Dicke model of 10 qubits with a direct dipole coupling

N = 10 qubits with Pauli matrices X, Y, Z couple to an untruncated mode through q = a + a† and y = ΣXᵢ/√N. In units of a's quantum,
H = a†a + ΣZᵢ + 0.2qy − 0.25y².
Enclose the ground energy E over all spin sectors, and ⟨q²⟩.

Bounds and percentage ranges are rounded outwards (lower ends down, upper ends up). Gaps and percentage errors come from the printed numbers.

With |A|² = A†A, a†a = |a − a†|²/4 + q²/4 − 1/2, so the commuting coordinates x = (q, y) have the potential xᵀKx/4, with K = [1, 0.4; 0.4, −1]. The qubits' splitting is Δ = 2. If their total spin were an oscillator (Holstein–Primakoff), the squared frequencies would be the eigenvalues of diag(1, 2)(K + diag(0, 2)), so z² − 3z + 1.68 = 0 and z ≈ 0.745, 2.25. The unrounded roots estimate E as (Σ√z − 3)/2 − 10 ≈ −10.31760. A product state with ⟨X⟩ = 0, and each mode in its best Gaussian state, gives E ≤ −10.25000. Ritz's method on 891 permutation-symmetric states about it gives E ≤ −10.30737, a gain of C ≈ 0.0574.

From below, subtract |A|²/4 for one operator A on each mode and each qubit, as if the ground state were a Gaussian in x.
For a: A = (a − a†) + 0.973q + 0.164y. Its commutator leaves (0.973 − 1)/2 = −0.0135.
For a qubit: A = −icY + 1.461(X − y/√10) + (0.229q + 1.052y)/√10. Its own X has the weight 1.461 + (1.052 − 1.461)/10 = 1.4201, so c = 2/1.4201 ≈ 1.4083515 makes the commutator supply Z. In the sum over the group, Σ(X − y/√N)² = N − y² and its cross terms cancel, so the group costs 10(c² + 1.461²)/4 ≤ 10.29494.
Let W's rows be the linear forms in x that end each A. What is left of K is
K + diag(0, 1.461²) − WᵀW = [0.00083, −0.00048; −0.00048, 0.000921].
That is positive semidefinite, with the nonzero pivots 8.3e-4, 6.4e-4, so E ≥ −0.0135 − 10.29494 = −10.30844.

With more digits, and with parts of W left out:
restriction | lower bound | gap/C | time
no x in the mode's A (adiabatic) | −10.786 | 8.3 | 10 ms
W diagonal | −10.541 | 4.1 | 10 ms
no q in the qubits' A | −10.341 | 0.59 | 10 ms
no y in the mode's A | −10.323 | 0.27 | 10 ms
no restriction | −10.30784 | 0.0082 | 10 ms
The oscillator estimate is too low by 17% to 18% of C.

Re-optimized squares give H + 0.01q² ≥ −10.2973 and H − 0.01q² ≥ −10.31863. Subtracting E ≤ −10.30737 and dividing shows 1.007 ≤ ⟨q²⟩ ≤ 1.126 in the ground state, where a's vacuum has 1.

With one thing changed, and C taken afresh in each row:
change | product state's energy (⟨X⟩ = 0) | oscillator estimate | E | gap/C
mode–qubit couplings × 0.25 | −10.25000 | −10.29436 | [−10.28696, −10.28677] | 0.0052
× 0.5 | −10.25000 | −10.29883 | [−10.29100, −10.29077] | 0.0056
× 0.75 | −10.25000 | −10.30646 | [−10.29789, −10.29757] | 0.0067
× 1.5 | −10.2500 | −10.3530 | [−10.3387, −10.3374] | 0.015
× 2 | −10.2500 | −10.4164 | [−10.3900, −10.3863] | 0.027
each N × 4 | −40.25000 | −40.31760 | [−40.31494, −40.31474] | 0.0031
each N × 20 | −200.250000 | −200.317598 | [−200.317056, −200.317006] | 7.5e-4